⁴²Ca in the d3/2–f7/2 shell model with pairing and quadrupole forces, spin 5

⁴²Ca is modelled as four protons and six neutrons outside an inert ³²S core, in the finite basis of the orbits 0d3/2 and 0f7/2 at ε = 0 and 2.9 MeV. They interact only through isovector pairing of time-reversed states, with G = 0.3 MeV (so that a J = 0 pair in one orbit gains (j + ½)G), and the force −0.15 MeV·(r₁r₂/b²)² P₂(cos θ₁₂) between distinct nucleons, for oscillator orbitals of length b. Bound E, the lowest of the 4,294 levels with spin I = 5 and either parity.

Bounds are rounded outwards (lower ones down, upper ones up). Gaps come from the printed numbers.

Diagonal elements of the interaction V, in MeV:
d3/2–d3/2, J = 0…3: −0.97, −0.07, 0.22, −0.07
d3/2–f7/2, J = 2…5: −0.34, 0.11, 0.29, −0.16 (T = 0) and −0.34, 0.11, 0.29, −0.16 (T = 1)
f7/2–f7/2, J = 0…7: −1.92, −0.59, −0.34, −0.03, 0.24, 0.38, 0.24, −0.34
Between J = 0 pairs in d3/2, f7/2, V ≈ [−0.97, −0.85; −0.85, −1.92].

Average over all determinants of protons (d3/2)⁴, neutrons (d3/2)⁴ (f7/2)². Pair counts times means of the unrounded V, isospin 0 then 1, are 10·(−0.073) + 18·0.022 for d3/2–d3/2 and 1·0.060 for f7/2–f7/2, with a mean of 0 for the other 16 pairs. With Σε = 5.8, this centroid, taken without regard to spin, is 5.53.

H is the sum over 45 pairs of V + (ε₁ + ε₂)/9, whose lowest eigenvalues, with their (J, T), are at least −1.986 (0⁺, 1), −0.261 (0⁺, 1), −0.074 (1⁺, 0) and −0.074 (3⁺, 0). So E ≥ 45·(−1.986) ≥ −89.37. By Yang's bound one pair state holds at most 10·16/(2·24) = 10/3 pairs, so filling the multiplets gives E ≥ 10·(−1.986) + 10·(−0.261) + 10·(−0.074) + 15·(−0.074) ≥ −24.32.

Minimizing ⟨H⟩ over two-body density matrices that obey necessary conditions gives a lower bound. Coupled to good angular momentum, the matrix has 24 entries, with ⟨I²⟩ = 30 (which fixes the spin only on average) and ⟨T²⟩ ≥ 2. D, Q and G require ⟨O†O⟩ ≥ 0 for O = aa, a†a† and a†a, and T1 and T2 require ⟨O†O + OO†⟩ ≥ 0 for a†a†a† and a†a†a, in blocks labelled by the rank, parity and isospin of O. Where a row's optimum clearly violates a block not yet imposed, one is named. The last row gives up isospin averaging, to fix exactly Z = 4 valence protons.
conditions | blocks, largest size | E ≥ | gap | violated eigenvalue | time
D | 16, 2 | −50.27 | 2315% | G(1⁺, 0): −5.3 | 10 ms
DQ | 32, 2 | −46.97 | 2179% | G(1⁺, 0): −3.5 | 20 ms
DG | 40, 2 | 1.96 | 157% | Q(4⁻, 0): −0.0094 | 30 ms
DQG | 56, 2 | 1.97 | 157% | T2(5/2⁻, 1/2): −0.18 | 40 ms
+T1 | 89, 7 | 2.21 | 147% | T2(3/2⁺, 1/2): −0.10 | 80 ms
+T2 | 128, 20 | 3.27 | 103% | – | 0.3 s
+sharp Z | 142, 40 | 3.63 | 88% | – | 0.9 s
From above, diagonalization in the better parity sector (11,268 states, 0.8 s) gives 5.76. So 3.63 ≤ E ≤ 5.76 MeV, with the lower bound from the +sharp Z row, whose own certificate isn't printed. Gaps to that upper bound are shares of 2.42 MeV, the depth of V's lowest eigenvalue.

In the trial state, the DQG certificate's squares make up its gap of 3.79 MeV (G 92%, D 5%, Q 3%). Of its 24 G blocks, these matter most. Listed, from unrounded values, are the lowest eigenvalue at the DQ optimum, the MeV lost if the block is dropped, its squares' value in the trial state, and the main transitions in its leading square.
block | eigenvalue | loss | value | transitions
(3⁺, 0) | −3.49 | 3.0 | 1.02 | 69% f7/2→f7/2, 31% d3/2→d3/2
(2⁻, 0) | −2.16 | 1.6 | 0.02 | 98% f7/2→d3/2
(2⁻, 1) | −0.43 | 1.4 | 0.19 | 100% f7/2→d3/2
(4⁻, 0) | −1.92 | 1.3 | 0.39 | 79% f7/2→d3/2, 21% d3/2→f7/2
(3⁻, 0) | −1.99 | 0.92 | 0.21 | 82% f7/2→d3/2, 18% d3/2→f7/2
(1⁺, 1) | −1.45 | 0.49 | 0.56 | 100% f7/2→f7/2
(5⁻, 0) | −1.90 | 0.41 | 0.26 | 94% f7/2→d3/2, 6% d3/2→f7/2
(1⁺, 0) | −3.51 | 0.33 | 0.22 | 87% d3/2→d3/2, 13% f7/2→f7/2

The orbits' occupations (uncertified), and the number of pairs in the fullest J = 0 isotriplet:
optimum | d3/2 | f7/2 | pairs
DQ | 4.00 | 6.00 | 26.93
DQG | 6.00 | 4.00 | 3.46
+T1 | 5.95 | 4.05 | 3.44
+T2 | 7.03 | 2.97 | 3.08
diagonalization | 6.85 | 3.15 | 2.33

The lowest level of each of these spins, with the same H, has these two lower bounds and upper bound:
I | DQG | +T2, proton number fixed exactly | E ≤
0 | 1.41 | 2.71 | 2.89
1 | 1.45 | 2.76 | 7.74
2 | 1.52 | 2.87 | 4.59
3 | 1.63 | 3.05 | 5.36
4 | 1.78 | 3.30 | 5.13
5 | 1.97 | 3.63 | 5.76
6 | 2.20 | 4.05 | 5.22
These figures can't order I = 1 or 2 against I = 0. Above the I = 0 level, I = 4 lies at 0.41 to 2.42, I = 6 lies at 1.16 to 2.51 and I = 3 lies at 0.16 to 2.65 MeV, and I = 5 lies above it too. A mixture of the I = 0 and 6 trial states has the same ⟨I²⟩ as I = 5 and an energy of at most 4.56, so no further positivity condition could lift that spin's bound above that energy.